The ground-state spin of spins 1/2 on a heptagonal prism

All 14 sites have spin s = 1/2. H = Σ J Sᵢ·Sⱼ over 21 bonds:
J = 3 on 1–2, 1–7, 2–3, 3–4, 4–5, 5–6, 6–7, 8–9, 8–14, 9–10, 10–11, 11–12, 12–13, 13–14
J = 2 on 1–8, 2–9, 3–10, 4–11, 5–12, 6–13, 7–14
Without diagonalizing, which total spin from 0 to 7 has the least energy E(S)? M is the total Sᶻ.

Bounds are rounded outwards (lower ones down, upper ones up). Differences and the percentage come from the printed bounds.

Lieb–Mattis fails on the loop 1–2–3–4–5–6–7–1, with its 7 antiferromagnetic bonds. A best collinear state turns 2, 4, 6, 7, 8, 10, 12 down and frustrates 6–7, 13–14, for an energy −14 + 2×1.5 = −11 and |M| = 0. A matrix-product state certifies E(0) ≤ −21.08. Any sector with a lower bound above that is out.

Split H − 6M into solvable pieces and their symmetry images, whose minima add up to a lower bound. S(A) sums the spins on the sites A, and a ⊗ b → c gives the sizes of two spins and of their sum. M′ is a piece's own M:
  2 S₁·S₂ − 2M′ is least at 1/2 ⊗ 1/2 → 0: 2×(−0.75) − 2×0 = −1.5 [14 images]
  S(1,9)·S(2,8) − M′ is least at 1 ⊗ 1 → 0: −2 − 1×0 = −2 [7 images]
Bonds in several pieces get their full J: 2 + 1 = 3 on 1–2; 2×1 = 2 on 1–8 (and bonds equivalent by symmetry). The pieces' fields total 2×2 + 2×1 = 6 on every site. The sum is −14×1.5 − 7×2 = −35, so at M = S, E(S) ≥ −35 + 6S. That reaches −21.08 at S ≈ 2.32, and excludes S ≥ 3.

A moment bound minimizes ⟨H⟩ requiring only ⟨O†O⟩ ≥ 0 for spin polynomials O of a given degree (at degree 3, scalars and vectors on connected sites), and that S² acts as S(S+1) in the moments used. Optimality adds two facts about a sector's lowest state: ⟨[H, Sᵢ·Sⱼ×Sₖ]⟩ = 0, and ⟨[O, [H, O]]⟩ ≥ 0 for O = Σ c Sᵢ·Sⱼ. Certified bounds on E(S) (costs are for S = 0), with a dash where one wasn't run:
S | multiplets | degree 1 (7 moments, <0.1 s) ≥ | degree 2 (145, 0.2 s) ≥ | + optimality (145, 0.3 s) ≥ | + degree 3 (439, 0.9 s) ≥ | trial ≤
0 | 429 | −38.881 | −21.399 | −21.308 | −21.135 | −21.080
1 | 1001 | −37.781 | −20.394 | −20.269 | −19.965 | −19.364
2 | 1001 | −35.580 | −17.901 | – | – | –
The spins not listed are already excluded.

Degree 1 removes none; degree 2 removes S = 1 and 2. E(0) is enclosed to 0.055 (0.26% of 21.08). So the ground state has S = 0, as the collinear state suggests. The lowest level of another spin lies between −19.965 + 21.08 = 1.115 and −19.364 + 21.135 = 1.771 higher. In H − hM, no higher spin crosses before h = 1.115.

Uncertified, symmetrized ⟨Sᵢ·Sⱼ⟩ at S = 0 in the last relaxation (trial state in brackets), for one bond of each symmetry class: −0.38 (−0.37) on 1–2, −0.38 (−0.39) on 1–8.